Necessary and sufficient conditions for the finite-range well (1 − r)² to bind

In the continuum in three dimensions, H = −∇² − g v(r) (ħ = 1, mass ½), with v(r) = (1 − r)² for r < 1 and v = 0 beyond. For angular momenta ℓ = 0, 1, 2, 3, 4, 7 and 12, bound the coupling at which the first bound state appears.

Bounds and their coefficients are rounded outwards (lower bounds down, sufficient couplings up). The table of lower bounds and the errors come from the printed numbers.

With t = ln r and λ = ℓ + ½, a sector binds exactly when some w(t), which stands for √r times the radial function, has ∫(w′² + λ²w²) dt < g∫q w² dt, where q = r²v. Hölder's inequality and the sharp Sobolev inequality on the line then require g^p I(p) ≥ C(2λ)^(2p−1), with I(p) = ∫q^p dt and C = p^p Γ(p)²/((p − 1)^(p−1) Γ(2p)) (Glaser–Martin–Grosse–Thirring). p = 1 is Bargmann's condition.

I(1) = ∫₀¹ [r − 2r² + r³] dr = 1/2 − 2/3 + 1/4 = 1/12 ≈ 0.0833333, so g ≥ 24λ
I(5/4) ≈ 0.0368155, so g ≥ 36.185λ^(6/5)
I(3/2) ≈ 0.0166667, so g ≥ 39.139λ^(4/3)
I(2) = ∫₀¹ [r³ − 4r⁴ + 6r⁵ − 4r⁶ + r⁷] dr = 1/4 − 4/5 + 1 − 4/7 + 1/8 = 1/280 ≈ 0.00357143, so g ≥ 38.643λ^(3/2)
I(3) = ∫₀¹ [r⁵ − 6r⁶ + 15r⁷ − 20r⁸ + 15r⁹ − 6r¹⁰ + r¹¹] dr = 1/6 − 6/7 + 15/8 − 20/9 + 3/2 − 6/11 + 1/12 = 1/5544 ≈ 0.000180375, so g ≥ 34.175λ^(5/3)
I(4) = ∫₀¹ [r⁷ − 8r⁸ + 28r⁹ − 56r¹⁰ + 70r¹¹ − 56r¹² + 28r¹³ − 8r¹⁴ + r¹⁵] dr = 1/8 − 8/9 + 14/5 − 56/11 + 35/6 − 56/13 + 2 − 8/15 + 1/16 = 1/102960 ≈ 9.71251×10⁻⁶, so g ≥ 30.736λ^(7/4)
I(6) = ∫₀¹ [r¹¹ − 12r¹² + 66r¹³ − 220r¹⁴ + 495r¹⁵ − 792r¹⁶ + 924r¹⁷ − 792r¹⁸ + 495r¹⁹ − 220r²⁰ + 66r²¹ − 12r²² + r²³] dr = 1/12 − 12/13 + 33/7 − 44/3 + 495/16 − 792/17 + 154/3 − 792/19 + 99/4 − 220/21 + 3 − 12/23 + 1/24 = 1/32449872 ≈ 3.08168×10⁻⁸, so g ≥ 26.646λ^(11/6)
p → ∞ is Hardy's bound. q peaks at r ≈ 0.500, where dq/dr = 2r − 6r² + 4r³ vanishes, and q ≤ 0.0625 gives g ≥ 16λ².

The resulting lower bounds on g are:
ℓ | p = 1 | 5/4 | 3/2 | 2 | 3 | 4 | 6 | ∞
0 | 12.0 | 15.75 | 15.53 | 13.6 | 10.7 | 9.13 | 7.47 | 4.00
1 | 36.0 | 58.8 | 67.2 | 70.9 | 67.1 | 62.4 | 56.0 | 36.0
2 | 60.0 | 108 | 132 | 152.7 | 157.3 | 152.7 | 142 | 100
3 | 84.0 | 162 | 207 | 253 | 275.7 | 275.2 | 264 | 196
4 | 108 | 219 | 290 | 368 | 419 | 427.3 | 419 | 324
7 | 180 | 406 | 574 | 793 | 982 | 1044 | 1071.2 | 900
12 | 300 | 749 | 1135 | 1707 | 2300 | 2554 | 2732 | 2500

As v never rises, the s wave also needs √g ∫√v dr ≥ π/2 (Calogero–Cohn), and ∫√v dr ≈ 0.500000 gives g ≥ 9.8. Martin's s-wave condition is g² ∫v dr ∫r²v dr ≥ 1. Here ∫v dr = 1 − 1 + 1/3 = 1/3 ≈ 0.333333 and ∫r²v dr = 1/3 − 1/2 + 1/5 = 1/30 ≈ 0.0333333, so g ≥ 9.4.

Any trial w gives a sufficient coupling, the left side's integral over the right's. Calogero's has a kink at r = R, and the Sobolev optimizers are smooth.
ℓ = 0: √min(r/R, R/r) with R = 0.42 gives 1/0.055295, or 18.1. √sech(ln(r/0.38)) gives (3π/8)/0.0723579, or 16.29.
ℓ = 1: min(r/R, R/r)^(3/2) with R = 0.45 gives 3/0.0319488, or 94.0. sech(3 ln(r/0.42)/2) gives 4/0.0551433, or 72.54.
ℓ = 2: min(r/R, R/r)^(5/2) with R = 0.47 gives 5/0.021986, or 228. sech²(5 ln(r/0.43)/4) gives 8/0.0496408, or 161.2.
ℓ = 3: min(r/R, R/r)^(7/2) with R = 0.48 gives 7/0.016590, or 422. sech²(7 ln(r/0.45)/4) gives (56/5)/0.0399114, or 280.7.
ℓ = 4: min(r/R, R/r)^(9/2) with R = 0.49 gives 9/0.013251, or 680. sech³(3 ln(r/0.45)/2) gives (576/35)/0.0381223, or 431.7.
ℓ = 7: min(r/R, R/r)^(15/2) with R = 0.49 gives 15/0.0081873, or 1833. sech⁵(3 ln(r/0.47)/2) gives (2560/77)/0.0308785, or 1076.7.
ℓ = 12: min(r/R, R/r)^(25/2) with R = 0.49 gives 25/0.0049659, or 5035. sech⁸(25 ln(r/0.48)/16) gives (163840/2431)/0.024149395, or 2790.9.

A validated node count gives the true thresholds, and relative errors are measured from the middle of its interval. The table has them for the better upper bound and for the best finite p above. Its last columns share out the latter's loss, unless that is negligible, between the two inequalities, in the true state (uncertified).
ℓ | between | upper bound's error | p | its error | Hölder's share | Sobolev's
0 | 16.100 and 16.101 | 1.2% | 5/4 | 2.2% | 78% | 22%
1 | 72.246 and 72.247 | 0.41% | 2 | 1.9% | 82% | 18%
2 | 159.96 and 159.97 | 0.77% | 3 | 1.7% | 73% | 27%
3 | 279.32 and 279.33 | 0.49% | 3 | 1.3% | 73% | 27%
4 | 430.43 and 430.44 | 0.29% | 4 | 0.73% | 73% | 27%
7 | 1075.01 and 1075.02 | 0.16% | 6 | 0.35% | 70% | 30%
12 | 2788.48 and 2788.49 | 0.087% | 6 | 2.0% | 56% | 44%